Weighted cluster bounds for the spinless t–V model on the two-leg ladder with flux π at n = 1/2

Spinless fermions move on an infinite one-dimensional lattice with sites A and B in each cell. Each cell's bonds, with the far end's cell offset in brackets, are of two types:
  α: A–A(1), with t = 1; B–B(1), with t = −1
  β (rungs): A–B, with t = 1
Each site has three bonds.

  H = Σ_bonds [−t T_ij + V q_i q_j],

with T_ij = c†_i c_j + h.c. and q_i = n_i − ½. Here V = 2. There are n = 1/2 fermions per site, or 1 per cell, and e is the ground-state energy per site. How well do clusters of 2 to 14 sites bound e from below?

Bounds are rounded outwards (lower ones down, upper ones up), and a tiny safety margin can shift even round values. Unless stated otherwise, gaps and percentages come from the printed numbers.

Single bonds. First write H as a sum of two-site operators h.
  α, 2 per cell: h = −T_12 + 2 q_1 q_2. With N = 0 to 2 fermions the lowest levels are 0.5, −1.5 and 0.5.
  β, 1 per cell: the same h as α.
The minima add, so e ≥ [2 × (−1.5) − 1.5]/2 = −2.2500.

Upper bounds come from trial states. Uncorrelated sites, filled at random, have energy 0. A Hartree–Fock state in a doubled cell (densities that differ by up to 0.61 on equivalent sites) gives e ≤ −1.10421. Matrix-product states of bond dimension 16 and 40 give e ≤ −1.14938 and −1.14941. A gap is the distance from a lower bound to −1.14941, relative to the energy 1.14941 gained over the uncorrelated sites.

Anderson's clusters. Averaging a ground state over the lattice's symmetries keeps its energy and gives equivalent terms equal means. All sites are equivalent. Symmetries may change signs of c, so within a type a hopping on a bond of opposite t counts with a minus sign. So if a cluster operator h has the same total coefficient, for each type of term, as one cell of H, then 2e = ⟨h⟩, which is at least the lowest level λ of h over all sectors of particle number. Particle–hole symmetry makes a chemical potential unnecessary. A cluster's means refer to the lowest state of h, or to a mixture if there are several. The table gives the lower bound on e when each total is shared equally, and when the shares are optimized. Sites are named by position, so B1 is site B of cell 1.
row | sites | shape | bonds | largest sector | equal weights | optimized | gap | seconds
(a) | A0 B0 A1 | path | 1α 1β | 3 | −1.61603 | −1.61603 | 41% | <0.1
(b) | A0 B0 A1 B1 | 4-ring | 2α 2β | 6 | −1.61603 | −1.61603 | 41% | <0.1
(c) | A0 A1 B1 A2 | star | 2α 1β | 6 | −1.25001 | −1.25001 | 8.8% | <0.1
(d) | A0 B0 A1 B1 A2 | 4-ring, one dangling site | 3α 2β | 10 | −1.32902 | −1.22470 | 6.6% | <0.1
(e) | A0 B0 A1 B1 A2 B2 | two 4-rings | 4α 3β | 20 | −1.32366 | −1.20351 | 4.7% | <0.1
(f) | A0 B0 A1 B1 A2 B2 A3 | two 4-rings, one dangling site | 5α 3β | 35 | −1.24689 | −1.19504 | 4.0% | 0.2
(g) | A0 B0 A1 B1 A2 B2 A3 B3 | three 4-rings | 6α 4β | 70 | −1.27644 | −1.19229 | 3.7% | 0.1
(h) | A0 B0 A1 B1 A2 B2 A3 B3 A4 | three 4-rings, one dangling site | 7α 4β | 126 | −1.21981 | −1.16867 | 1.7% | 0.4
(i) | A0 B0 A1 B1 A2 B2 A3 B3 A4 B4 | four 4-rings | 8α 5β | 252 | −1.24133 | −1.16166 | 1.1% | 0.4
(j) | A0 B0 A1 B1 A2 B2 A3 B3 A4 B4 A5 B5 | five 4-rings | 10α 6β | 924 | −1.22353 | −1.15833 | 0.78% | 1
(k) | A0 B0 A1 B1 A2 B2 A3 B3 A4 B4 A5 B5 A6 B6 | six 4-rings | 12α 7β | 3432 | −1.21088 | −1.15326 | 0.33% | 4
With equal weights (d), (e), (g), (i) and (j) each lose to some smaller cluster. Optimized, (e) with 6 sites beats every equal-weight row. At equal size, optimized (c) beats (b) despite having fewer bonds.

Number the sites as listed, from 1. Row (d) has bonds α 13 24 35, β 12 34. Its optimized weights round to
  h = −0.87 T_13 + 0.13 T_24 − T_35 − 0.14 T_12 − 0.86 T_34 + 2.38 q_1 q_3 − 0.06 q_2 q_4 + 1.68 q_3 q_5 − 0.15 q_1 q_2 + 2.15 q_3 q_4.
With 0, 1, 2, … fermions the lowest levels are about 1.50, −2.449, −2.449, −2.449, −2.449, 1.50. The proved minimum gives e ≥ −2.44947/2 ≥ −1.22474. A separate certificate, not shown, has less rounded coefficients, and its own minimum over all particle numbers gives −1.22470.

Row (e) has bonds α 13 24 35 46, β 12 34 56. Its optimized weights round to
  h = −(T_13 + T_35)/2 + (T_24 + T_46)/2 − 0.05(T_12 + T_56)/2 − 0.95 T_34 + 2(q_1 q_3 + q_3 q_5)/2 + 2(q_2 q_4 + q_4 q_6)/2 − 0.54(q_1 q_2 + q_5 q_6)/2 + 2.54 q_3 q_4.
The levels are about 1.50, −1.88, −2.407, −2.407, −2.407, −1.88, 1.50. The proved minimum gives e ≥ −2.40712/2 = −1.20356. A separate certificate with less rounded coefficients gives −1.20351.

Row (h) has bonds α 13 24 35 46 57 68 79, β 12 34 56 78. In its certificate, h is the sum over rows of the coefficient times the average of the operators.
operators | equal share | mean at equal shares (uncertified) | optimized coefficient, rounded
T_ij on α bonds, total −2:
  T_13 | 1/7 | 0.59 | −0.25
  −T_24 | 1/7 | 0.61 | −0.09
  T_35 | 1/7 | 0.44 | −0.54
  −T_46 | 1/7 | 0.40 | −0.24
  T_57 | 1/7 | 0.45 | −0.47
  −T_68 | 1/7 | 0.61 | −0.18
  T_79 | 1/7 | 0.60 | −0.23
T_ij on β bonds, total −1:
  T_12 | 1/4 | 0.66 | −0.02
  T_34 | 1/4 | 0.50 | −0.33
  T_56 | 1/4 | 0.50 | −0.42
  T_78 | 1/4 | 0.48 | −0.23
q_i q_j on α bonds, total 4:
  q_1 q_3 | 1/7 | −0.15 | 0.54
  q_2 q_4 | 1/7 | −0.16 | 0.16
  q_3 q_5 | 1/7 | −0.12 | 1.1
  q_4 q_6 | 1/7 | −0.11 | 0.43
  q_5 q_7 | 1/7 | −0.12 | 1.15
  q_6 q_8 | 1/7 | −0.16 | 0.2
  q_7 q_9 | 1/7 | −0.16 | 0.42
q_i q_j on β bonds, total 2:
  q_1 q_2 | 1/4 | −0.17 | −0.17
  q_3 q_4 | 1/4 | −0.13 | 0.81
  q_5 q_6 | 1/4 | −0.14 | 0.95
  q_7 q_8 | 1/4 | −0.13 | 0.41
The levels are about 1.50, −0.72, −1.67, −2.336, −2.337, −2.337, −2.336, −1.67, −0.72, 1.50. The proved minimum gives e ≥ −2.33739/2 ≥ −1.16870. A separate certificate with less rounded coefficients gives −1.16867. Equal weights let ⟨−T_68⟩ exceed ⟨−T_46⟩ by 0.21, and the optimum brings both to about 0.47.

Reweighting (h) gains 0.05114, or 73% of its gap at equal weights. By the unrounded bounds of separate runs, reweighting only T_ij gives 59% of that gain and only q_i q_j gives 52%.

The gap 0.01926 of (h) splits among the terms of H by the difference of their uncertified means (each T as on the first bond of its type):
term | coefficient per site | mean in the bound | in the best trial state | part of the gap
T_ij on α bonds | −1 | 0.47328 | 0.44944 | 0.02384
T_ij on β bonds | −0.5 | 0.55138 | 0.60320 | −0.02591
q_i q_j on α bonds | 2 | −0.13346 | −0.11982 | 0.02728
q_i q_j on β bonds | 1 | −0.15277 | −0.15872 | −0.00595

Result: −1.15326 ≤ e ≤ −1.14941, a gap of 0.33%. The lower bound comes from row (k), by a separate certificate that is not shown. The best mean-field energy found, −1.10421, is too high by 0.04520 to 0.04905.